Three-index conditions on a few orbitals: HSiC⁻, (10e, 9o)

The model geometry is linear, with these bond lengths in Å: Si–C 1.69; Si–H 1.52. H is the Coulomb Hamiltonian of 10 electrons in the 9 natural orbitals of a ¹A₁ CASSCF/cc-pVDZ solution, with 6 inner orbitals (4 a₁, 1 b₁, 1 b₂) kept full. This finite model is defined by its integrals in double precision, and its lower bounds say nothing about the continuum.

Orbitals (C2v labels; main atomic weights):
1 (a₁): σ(Si–C, Si–H); C 2s 44%, Si 3s 33%
2 (a₁): σ(Si–C, Si–H); Si 3p 37%, C 2s 29%, H 1s 28%
3 (a₁): σ(Si–C); C 2p 56%, Si 3s 19%
4 (b₁), 5 (b₂): π(Si–C); Si 3p 56%, C 2p 43%
6 (b₁), 7 (b₂): π*(Si–C); C 2p 56%, Si 3p 43%
8 (a₁): σ*(Si–C, Si–H); Si 3s 38%, C 2p 33%
9 (a₁): σ*(Si–C, Si–H); Si 3p 55%, H 1s 19%

The determinant Φ with occupations |222220000⟩ lies at −327.1535 hartree. E is H's lowest singlet eigenvalue, in millihartree (mEh) from there, and −E will be called the correlation energy. On which orbitals must T1 and T2′ be imposed to mend the DQG lower bound?

Energy bounds are rounded outwards (lower ones down, upper ones up). The gaps and percentages that follow come from the printed numbers.

⟨H⟩ is linear in the one- and two-electron density matrices (the moments), so its minimum under conditions that every state obeys is a lower bound, here certified in interval arithmetic. The minimizing moments are called the optimum. With annihilators a, occupations n = a†a and their total N, ⟨B†B⟩ ≥ 0 for any linear combination B of monomials aa (D), a†a† (Q) or a†a (G). For aaa (T1) or a†aa (T2), the three-electron terms cancel in ⟨B†B + BB†⟩ ≥ 0. T2′ is ⟨B†B + CC†⟩ ≥ 0, where C is of type a†aa and B adds single annihilators to it. The moments are spin-invariant, and obey the sum rules ⟨X(N − 10)⟩ = ⟨XS_z⟩ = 0 for X = 1 or a†a.

Full CI (1,436 ¹A₁ functions) gives a state Ψ with the leading weights |222220000⟩ 0.846, |222111100⟩ 0.022, |222022000⟩ 0.021, |222200200⟩ 0.021, |221121010⟩ 0.019, |221210110⟩ 0.019 and occupations 1.986, 1.977, 1.915, 1.894, 1.894, 0.113, 0.113, 0.095, 0.014. Ψ proves E ≤ −151.308 and is numerically exact, so a lower bound's gap to that is its own slack. DQG gives E ≥ −175.5 in 0.3 s, a gap of 24.192 mEh, or 16% of the correlation energy.

Restricted to k orbitals, T1 and T2′ are matrices with one row for each operator, or k(2k² − k + 1) spin-adapted rows. The DQG optimum, with (uncertified) occupations 1.976, 1.962, 1.896, 1.878, 1.878, 0.135, 0.135, 0.117, 0.023, violates them by over 10⁻⁵ on 3 of the 36 pairs, 40 of the 84 triples and 110 of the 126 quadruples of orbitals. An eigenvalue is the least value of a condition's mean square over B with coefficients of norm 1. Each line below adds the conditions on one of the most violated sets to DQG, or on all sets of a size at once, as separate matrices.
orbitals | rows | lowest eigenvalue | E ≥ | DQG gap closed
{2,3} | 14 | −0.0018 | −175.5 | 0%
{1,2} | 14 | −0.00030 | −175.5 | 0%
{3,4,7} | 48 | −0.0063 | −175.5 | 0%
{3,5,6} | 48 | −0.0063 | −175.5 | 0%
{1,2,3} | 48 | −0.0061 | −175.3 | 0.8%
{2,3,4,7} | 116 | −0.011 | −175.1 | 1.7%
{2,3,5,6} | 116 | −0.011 | −175.1 | 1.7%
{2,3,8,9} | 116 | −0.0098 | −174.3 | 5.0%
{2,3,4,5} | 116 | −0.0082 | −175.0 | 2.1%
all pairs | 504 | – | −175.5 | 0%
all triples | 4032 | – | −174.8 | 2.9%

Now grow the best of those quadruples, 2 [σ(Si–C, Si–H)], 3 [σ(Si–C)] and 8, 9 [σ*(Si–C, Si–H)], by adding each time the orbital that exposes the lowest eigenvalue. The DQG optimum violates T1 on the set. Take B₁ = a₉↑a₈↑a₃↑ and B₂ = a₉↑a₈↑a₂↑ (braces are anticommutators).
rounded mean of | Ψ | DQG
{B₁†, B₁} = n₃↑n₈↑n₉↑ + (1−n₃↑)(1−n₈↑)(1−n₉↑) = 1 − n₃↑ − n₈↑ − n₉↑ + n₃↑n₈↑ + n₃↑n₉↑ + n₈↑n₉↑ | 0.0082 | 0.0091
{B₂†, B₂} = n₂↑n₈↑n₉↑ + (1−n₂↑)(1−n₈↑)(1−n₉↑) | 0.0043 | 0.0011
{B₁†, B₂} = [n₈↑n₉↑ − (1−n₈↑)(1−n₉↑)]a†₃↑a₂↑ = −(1 − n₈↑ − n₉↑)a†₃↑a₂↑ | 0.0049 | 0.0073
In the last column the cross term's size exceeds the Cauchy–Schwarz limit √(0.0091×0.0011) = 0.0032. For B = B₁ − B₂, ⟨B†B + BB†⟩ = 0.0091 + 0.0011 − 2×0.0073 = −0.0044, against 0.0027 in Ψ.
The DQG optimum violates T2′ on the set. Take B₁ = a†₂↓a₉↑a₂↑ and B₂ = a†₃↓a₉↑a₂↑.
rounded mean of | Ψ | DQG
{B₁†, B₁} = n₂↑(1−n₂↓)n₉↑ + (1−n₂↑)n₂↓(1−n₉↑) = n₂↓ − n₂↑n₂↓ + n₂↑n₉↑ − n₂↓n₉↑ | 0.0055 | 0.0037
{B₂†, B₂} = n₂↑(1−n₃↓)n₉↑ + (1−n₂↑)n₃↓(1−n₉↑) | 0.0068 | 0.0033
{B₁†, B₂} = −[n₂↑n₉↑ − (1−n₂↑)(1−n₉↑)]a†₃↓a₂↓ = (1 − n₂↑ − n₉↑)a†₃↓a₂↓ | −0.0009 | −0.0049
In the last column the cross term's size exceeds the Cauchy–Schwarz limit √(0.0037×0.0033) = 0.0035. For B = B₁ + B₂, ⟨B†B + BB†⟩ = 0.0037 + 0.0033 − 2×0.0049 = −0.0028, against 0.0105 in Ψ. With 116 rows on {2,3,8,9} (0.2 s), E ≥ −174.3: 5.0% of the DQG gap is closed.

Adding orbital 1, 4, 5, 6 or 7 would expose an eigenvalue of −0.0087, −0.00057, −0.00057, −0.00040 or −0.00040, so 1 [σ(Si–C, Si–H)] is next. The previous optimum violates T1 on the enlarged set. For B = a₉↑a₈↑a₁↓, {B†, B} = n₁↓n₈↑n₉↑ + (1−n₁↓)(1−n₈↑)(1−n₉↑) = 1 − n₁↓ − n₈↑ − n₉↑ + n₁↓n₈↑ + n₁↓n₉↑ + n₈↑n₉↑ has the mean 0.0030 in Ψ, but −0.0007 in that optimum.
The previous optimum violates T2′ on the enlarged set. Take B₁ = a†₂↓a₃↑a₁↑, B₂ = a†₉↓a₉↑a₃↑ and B₃ = a†₁↓a₃↑a₂↑.
rounded mean of | Ψ | optimum
{B₁†, B₁} = n₁↑(1−n₂↓)n₃↑ + (1−n₁↑)n₂↓(1−n₃↑) = n₂↓ − n₁↑n₂↓ + n₁↑n₃↑ − n₂↓n₃↑ | 0.0072 | 0.0098
{B₂†, B₂} = n₃↑n₉↑(1−n₉↓) + (1−n₃↑)(1−n₉↑)n₉↓ | 0.0045 | 0.0057
{B₃†, B₃} = (1−n₁↓)n₂↑n₃↑ + n₁↓(1−n₂↑)(1−n₃↑) | 0.0046 | 0.0039
{B₁†, B₂} = −[n₃↑ + (1−n₃↑)]a†₁↑a†₉↓a₉↑a₂↓ = −a†₁↑a†₉↓a₉↑a₂↓ | −0.0010 | −0.0019
{B₁†, B₃} = −[n₃↑ + (1−n₃↑)]a†₁↑a†₁↓a₂↓a₂↑ = −a†₁↑a†₁↓a₂↓a₂↑ | −0.0031 | −0.0061
{B₂†, B₃} = −[n₃↑ + (1−n₃↑)]a†₁↓a†₉↑a₉↓a₂↑ = −a†₁↓a†₉↑a₉↓a₂↑ | −0.0010 | −0.0019
For B = B₁ + B₂ + 2B₃, the last column gives ⟨B†B + BB†⟩ = 0.0098 + 0.0057 + 4×0.0039 − 2×0.0019 − 4×0.0061 − 4×0.0019 = −0.0047, against 0.0117 in Ψ. With 230 rows on {1,2,3,8,9} (0.4 s), E ≥ −170.69: 20% of the DQG gap is closed.

Adding orbital 4, 5, 6 or 7 would expose an eigenvalue of −0.0022, −0.0022, −0.0016 or −0.0016, so 4 [π(Si–C)] is next. With 402 rows on {1,2,3,4,8,9} (0.6 s), E ≥ −170.28: 22% of the DQG gap is closed.

Adding orbital 5, 6 or 7 would expose an eigenvalue of −0.010, −0.017 or −0.010, so 6 [π*(Si–C)] is next. The previous optimum violates T1 on the enlarged set. Take B₁ = a₈↓a₈↑a₆↑ and B₂ = a₆↑a₄↓a₄↑.
rounded mean of | Ψ | optimum
{B₁†, B₁} = n₆↑n₈↑n₈↓ + (1−n₆↑)(1−n₈↑)(1−n₈↓) = 1 − n₆↑ − n₈↑ − n₈↓ + n₆↑n₈↑ + n₆↑n₈↓ + n₈↑n₈↓ | 0.8894 | 0.8845
{B₂†, B₂} = n₄↑n₄↓n₆↑ + (1−n₄↑)(1−n₄↓)(1−n₆↑) | 0.0064 | 0.0008
{B₁†, B₂} = [n₆↑ + (1−n₆↑)]a†₈↑a†₈↓a₄↓a₄↑ = a†₈↑a†₈↓a₄↓a₄↑ | −0.0346 | −0.0426
In the last column the cross term's size exceeds the Cauchy–Schwarz limit √(0.8845×0.0008) = 0.0266. For B = B₁ + 14B₂, ⟨B†B + BB†⟩ = 0.8845 + 196×0.0008 − 28×0.0426 = −0.1515, against 1.1750 in Ψ. With 644 rows on {1,2,3,4,6,8,9} (1.5 s), E ≥ −165.52: 41% of the DQG gap is closed.

Adding orbital 5 or 7 would expose an eigenvalue of −0.011 or −0.0090, so 5 [π(Si–C)] is next. The previous optimum violates T2′ on the enlarged set. Take B₁ = a†₃↓a₄↑a₃↑, B₂ = a†₅↓a₅↑a₄↑ and B₃ = a†₆↓a₆↑a₄↑.
rounded mean of | Ψ | optimum
{B₁†, B₁} = n₃↑(1−n₃↓)n₄↑ + (1−n₃↑)n₃↓(1−n₄↑) = n₃↓ − n₃↑n₃↓ + n₃↑n₄↑ − n₃↓n₄↑ | 0.0177 | 0.0202
{B₂†, B₂} = n₄↑n₅↑(1−n₅↓) + (1−n₄↑)(1−n₅↑)n₅↓ | 0.0161 | 0.0148
{B₃†, B₃} = n₄↑n₆↑(1−n₆↓) + (1−n₄↑)(1−n₆↑)n₆↓ | 0.0105 | 0.0102
{B₁†, B₂} = −[n₄↑ + (1−n₄↑)]a†₃↑a†₅↓a₅↑a₃↓ = −a†₃↑a†₅↓a₅↑a₃↓ | 0.0075 | 0.0122
{B₁†, B₃} = −[n₄↑ + (1−n₄↑)]a†₃↑a†₆↓a₆↑a₃↓ = −a†₃↑a†₆↓a₆↑a₃↓ | −0.0034 | −0.0055
{B₂†, B₃} = [n₄↑ + (1−n₄↑)]a†₅↑a†₆↓a₆↑a₅↓ = a†₅↑a†₆↓a₆↑a₅↓ | 0.0038 | 0.0081
For B = B₁ − B₂ + B₃, the last column gives ⟨B†B + BB†⟩ = 0.0202 + 0.0148 + 0.0102 − 2×0.0122 − 2×0.0055 − 2×0.0081 = −0.0064, against 0.0149 in Ψ. With 968 rows on {1,2,3,4,5,6,8,9} (2.0 s), E ≥ −162.75: 53% of the DQG gap is closed.

Orbital 7 [π*(Si–C)] comes last. With 1,386 rows on {1,2,3,4,5,6,7,8,9} (3.6 s), E ≥ −153.302: 92% of the DQG gap is closed, and 1.994 mEh (1.3% of the correlation energy) is left.

Leaving one orbital out loses part of the full gain, from DQG to T1 and T2′ on all orbitals:
orbital | occupation in Ψ | E ≥ | share of the full gain lost
1 [σ(Si–C, Si–H)] | 1.986 | −167.20 | 63%
2 [σ(Si–C, Si–H)] | 1.977 | −169.00 | 71%
3 [σ(Si–C)] | 1.915 | −168.01 | 66%
4 [π(Si–C)] | 1.894 | −162.97 | 44%
5 [π(Si–C)] | 1.894 | −162.97 | 44%
6 [π*(Si–C)] | 0.113 | −162.75 | 43%
7 [π*(Si–C)] | 0.113 | −162.75 | 43%
8 [σ*(Si–C, Si–H)] | 0.095 | −165.63 | 56%
9 [σ*(Si–C, Si–H)] | 0.014 | −163.86 | 48%

So 8 of the 9 orbitals, with 70% of the rows, bring 57% of what all 9 gain.